A moment hierarchy for spins 1 on a 16-site fragment of the triangular lattice

All 16 sites have spin s = 1. H = Σ J Sᵢ·Sⱼ over 25 bonds:
J = 1 on the path 3–4–…–7, the path 10–11–…–14, 1–3, 1–4, 2–6, 2–7, 4–8, 5–8, 5–9, 6–9, 8–9, 8–11, 8–12, 9–12, 9–13, 10–15, 11–15, 13–16, 14–16
It has 4.3×10⁷ states and 64 site symmetries. Enclose its ground-state energy E₀.

Bounds are rounded outwards (lower ones down, upper ones up). Gaps and percentages come from the printed bounds.

Luttinger–Tisza. As a matrix, J + diag(μ) ⪰ 0 for μ = 1.01 on {1,2,3,7,10,14,15,16}, 2.26 on {4,6,11,13}, 1.68 on {5,12} and 2.59 on {8,9}. Then H + ½Σ μSᵢ² is a sum of squares, and E₀ ≥ −½Σ μ s(s+1) = −½(8×1.01×2 + 4×2.26×2 + 2×1.68×2 + 2×2.59×2) ≥ −25.660. With s² instead, unentangled states have ⟨H⟩ ≥ −12.830.

Or split H into solvable pieces and their symmetry images, and add up the minima. S(A) sums the spins on the sites A:
  0.5 S(1,3,4)² ≥ 0; likewise S(2,6,7)², S(10,11,15)² and S(13,14,16)²
  0.5 S(4,5,8)² ≥ 0; likewise S(5,6,9)², S(8,11,12)² and S(9,12,13)²
  S₈·S₉ ≥ −1×(1 + 1) = −2
Subtract the squares' s(s+1) terms, 12×2 = 24. So E₀ ≥ −2 − 24 = −26.

Singlets on 1–3, 2–7, 4–8, 5–6, 9–13, 10–15, 11–12, 14–16 give E₀ ≤ −8×2 = −16.

Matrix-product states of spin 1 keeping 10, 30, 100 and 141 multiplets (4 s) certify E₀ ≤ −19.127, −19.240, −19.243 and −19.243. From below, minimize ⟨H⟩ over moments that obey ⟨O†O⟩ ≥ 0 for O in a growing span of operators, and two commutator conditions that any ground state meets. Quadratics are Sᵢ·Sⱼ, Sᵢ×Sⱼ and the symmetric traceless tensors SᵢᵃSⱼᵇ (also with i = j). Gaps are relative to the best trial energy, −19.243:
  the identity and the 16 spins, which is Luttinger–Tisza with the best μ (22 moments, <0.1 s): E₀ ≥ −25.560, gap 33%
  + quadratics on the 25 bonds (222 moments, 0.2 s): E₀ ≥ −20.495, gap 6.5%
  + quadratics on 54 pairs within distance 2 (491 moments, 0.6 s): E₀ ≥ −20.286, gap 5.4%
  + quadratics on all 120 pairs (752 moments, 2 s): E₀ ≥ −20.188, gap 4.9%
  + ⟨[H, Sᵢ·Sⱼ×Sₖ]⟩ = 0 (752 moments, 1 s): E₀ ≥ −20.121, gap 4.6%
  + ⟨[O†, [H, O]]⟩ ≥ 0 (752 moments, 4 s): E₀ ≥ −20.036, gap 4.1%
  + Sᵢ(Sⱼ·Sₖ) and Sᵢ·Sⱼ×Sₖ on connected sites (2364 moments, 12 s): E₀ ≥ −19.446, gap 1.1%
So −1.2154 ≤ E₀/16 ≤ −1.2026. Entanglement gains at least −12.83 + 19.243 = 6.413, and the enclosure's width, 0.203, is 3.2% of that.

The quadratics gain 5.372 in reaching −20.188. That bound falls to −20.586 (7% of the gain lost) without Sᵢ·Sⱼ, falls to −23.260 (57% of the gain lost) without Sᵢ×Sⱼ and falls to −20.235 (under 1% of the gain lost) without the tensors.

Uncertified mean ⟨Sᵢ·Sⱼ⟩ in the last relaxation (trial state in brackets), for 57 of the 120 pairs:
  distance 1: −1.028 (−1.000) on 4 pairs like 1–3, −0.802 (−0.816) on 8 pairs like 1–4, −0.875 (−0.838) on 4 pairs like 4–5, −0.635 (−0.615) on 4 pairs like 4–8, −0.457 (−0.475) on 4 pairs like 5–8, −1.052 (−1.000) on 8–9
  distance 2: 0.293 (0.267) on 8 pairs like 1–5
  distance 3: 0.018 (0.063) on 8 pairs like 1–6
  distance 4: −0.032 (−0.072) on 8 pairs like 1–2
  distance 5: −0.113 (−0.106) on 8 pairs like 1–14
The pieces' gap of 35% arises as the trial state's unrounded correlations give 0.5 S(1,3,4)² ≈ 0.37 against 0, 0.5 S(4,5,8)² ≈ 1.1 against 0 and S₈·S₉ ≈ −1.00 against −2.

With ⟨H⟩ at most the trial energy, quadratics and commutators certify that in any ground state ⟨Sᵢ·Sⱼ⟩, averaged over the 4 pairs like 5–8, is in [−1.122, 0.198], which leaves its sign open. Likewise S(S+1) ≤ 11.9, so the total spin is at most 2.